Second-order bounds on the number of promoted electrons in 1,2,4-oxadiazole

1,2,4-Oxadiazole, C₂H₂N₂O, is the planar ring O–N–CH–N–CH, numbered 1 to 5 in that order. The ring atoms lie on a circle in the yz plane, with z pointing from its centre to O1 and numbers increasing from +z towards +y, and outside bonds are radial. It has O1–N2 = 1.37, N2–C3 = 1.31, C3–N4 = 1.37, N4–C5 = 1.29, C5–O1 = 1.34 and C–H = 1.09 Å. Ĥ is the Coulomb Hamiltonian of 6 π electrons (30 more are frozen) in 5 orbitals: π₁² π₂² π₃² of Hartree–Fock (RHF) in cc-pVDZ, and the 2 virtual π combinations closest to the STO-3G space. Its rounded integrals define a finite-basis problem, not the continuum one. Energies are in Eh, with totals counted from E(RHF) = −260.609 Eh. The Fock levels are π₁ −0.689 (51% on O1), π₂ −0.472 (39% on N4), π₃ −0.408 (44% on N2), π₄ 0.193 (35% on C5) and π₅ 0.303. Percentages are uncertified weights of orbitals on atoms and, below, of vectors in excitations i → a of the RHF determinant (only the largest are listed).

ψ is the lowest of 50 ¹A′ states (in Cs), and A is the number of promoted electrons, the total occupation of the orbitals that RHF leaves empty. Operators are projected on these states. Enclose ⟨A⟩ in ψ with a width quadratic in the error of the trial states φ: Ritz vectors in the Hartree–Fock determinant's Krylov spaces. A sharp floor under the second level may be used. Bounds are rounded outwards. Widths are taken from the printed bounds; other table entries, intermediate steps and diagnostics use unrounded values.

As exceptions, shares of the width and ratios quoted in the text come from the printed numbers. The bound s on the sine of φ's angle to ψ is rounded up.

The one-electron matrix of A has the rounded eigenvalues 0 (×3), 1 (×2). Filling the unrounded ones from either end with 3 pairs gives A₋ = 0 ≤ A ≤ A₊ = 4. The second ¹A′ level (44% π₂ → π₄), rounded down, is β = 0.274. A verified Cholesky factorization of Ĥ − β plus a rank-one term proves that only ψ lies below it (this step needs the whole matrix, and is not timed below). Let E and a be the means in φ, r = (Ĥ − E)φ, σ = ‖r‖ and f = (A − a)φ. By Temple and Eckart, the sine of φ's angle to ψ is at most s = σ/√(σ² + (β − E)²).

For x ⊥ φ, subtracting [Ĥ, |x⟩⟨φ| − |φ⟩⟨x|] from A leaves ⟨A⟩ unchanged since ψ is an eigenstate (the hypervirial theorem). In φ, the mean becomes a′ = a − 2⟨r, x⟩ and the spread ρ = ‖f − Kx‖, where K is Ĥ − E projected off φ. Splitting ψ along and across φ then puts ⟨A⟩ between a′ ∓ 2sρ + s²(A∓ − a′ ∓ 2σ‖x‖), and solving Kx ≈ f removes the term linear in s.

Krylov 6 has E = −0.0557 and σ = 0.004710, so s = 0.004710/√(0.004710² + 0.3297²) ≈ 0.0143. It has a = 0.135894, ‖f‖ = 0.5096 and ⟨r, f⟩ = −8.18×10⁻⁶. On f, K has mean 0.82715 and root mean square 0.86077, so the best multiple is x = (0.82715/0.86077²) f = 1.12 f, with ρ = 0.5096×√(1 − (0.82715/0.86077)²) ≈ 0.141. With x minimizing ρ among m vectors f, Kf, …:
m | ms | ρ | ‖x‖ | a′ | 2sρ | lower | upper
0 | – | 0.510 | 0 | 0.135894 | 0.0146 | 0.121 | 0.152
1 | 0.9 | 0.141 | 0.569 | 0.135912 | 0.00403 | 0.1318 | 0.1408
2 | 2 | 0.0593 | 0.657 | 0.135931 | 0.00170 | 0.1342 | 0.1385
4 | 4 | 0.0170 | 0.694 | 0.135972 | 0.000485 | 0.1354 | 0.1373
8 | 6 | 0.000492 | 0.702 | 0.136118 | 1.41×10⁻⁵ | 0.13607 | 0.13693
16 | 9 | 1.10×10⁻⁶ | 0.702 | 0.136119 | 3.14×10⁻⁸ | 0.13608 | 0.13691

At m = 8 the bounds are 0.136118 − 1.41×10⁻⁵ − 0.000204×(0.136 + 0.0066) and 0.136118 + 1.41×10⁻⁵ + 0.000204×(3.864 + 0.0066). The two terms in ρ are then 3.3% of the width, against 94% at m = 0. The last x is 36% π₃² → π₄², 24% π₂ π₃ → π₄ π₅ and 8.5% π₁ π₃ → π₄ π₅, and its largest contributions to a′ − a are −0.00063 (π₃² → π₄²), 0.00043 (π₃ → π₄) and −0.00023 (π₂ π₃ → π₄ π₅).

Diagonalization gives 0.136164, from which these errors are counted. Each row uses the first m within 15% of its best width, and the last column divides its width by 0.136, the distance from RHF's 0 to the uncertified true 0.136 (A₋ or A₊ marks a bound no better than that):
φ | dimension | σ | s | error of a | of the last a′ | width at m = 0 | m used | lower | upper | relative width
RHF | 1 | 0.219 | 0.624 | −0.14 | −0.14 | 1.6 | 0 | A₋ | 1.6 | 12
Krylov 2 | 2 | 0.0810 | 0.243 | −0.038 | −0.015 | 0.54 | 4 | 0.10 | 0.37 | 2.0
Krylov 4 | 4 | 0.0183 | 0.0555 | −0.0030 | −0.00078 | 0.14 | 8 | 0.134 | 0.148 | 0.10
Krylov 6 | 6 | 0.00471 | 0.0143 | −0.00027 | −4.5×10⁻⁵ | 0.031 | 8 | 0.13607 | 0.13693 | 0.0063
Krylov 8 | 8 | 0.000846 | 0.00257 | 1.3×10⁻⁵ | −1.7×10⁻⁶ | 0.0054 | 16 | 0.136161 | 0.136188 | 0.00020

For RHF the commutator gains less than 15%. From Krylov 2 to Krylov 8, s falls 95-fold, the plain width 100-fold and the corrected one 10000-fold. Every other configuration has A ≥ 1, so the RHF determinant has a weight of at least 0.863812 in ψ. The largest changes of occupation from RHF are π₁ −0.016, π₂ −0.040, π₃ −0.080, π₄ +0.081 and π₅ +0.056 (uncertified).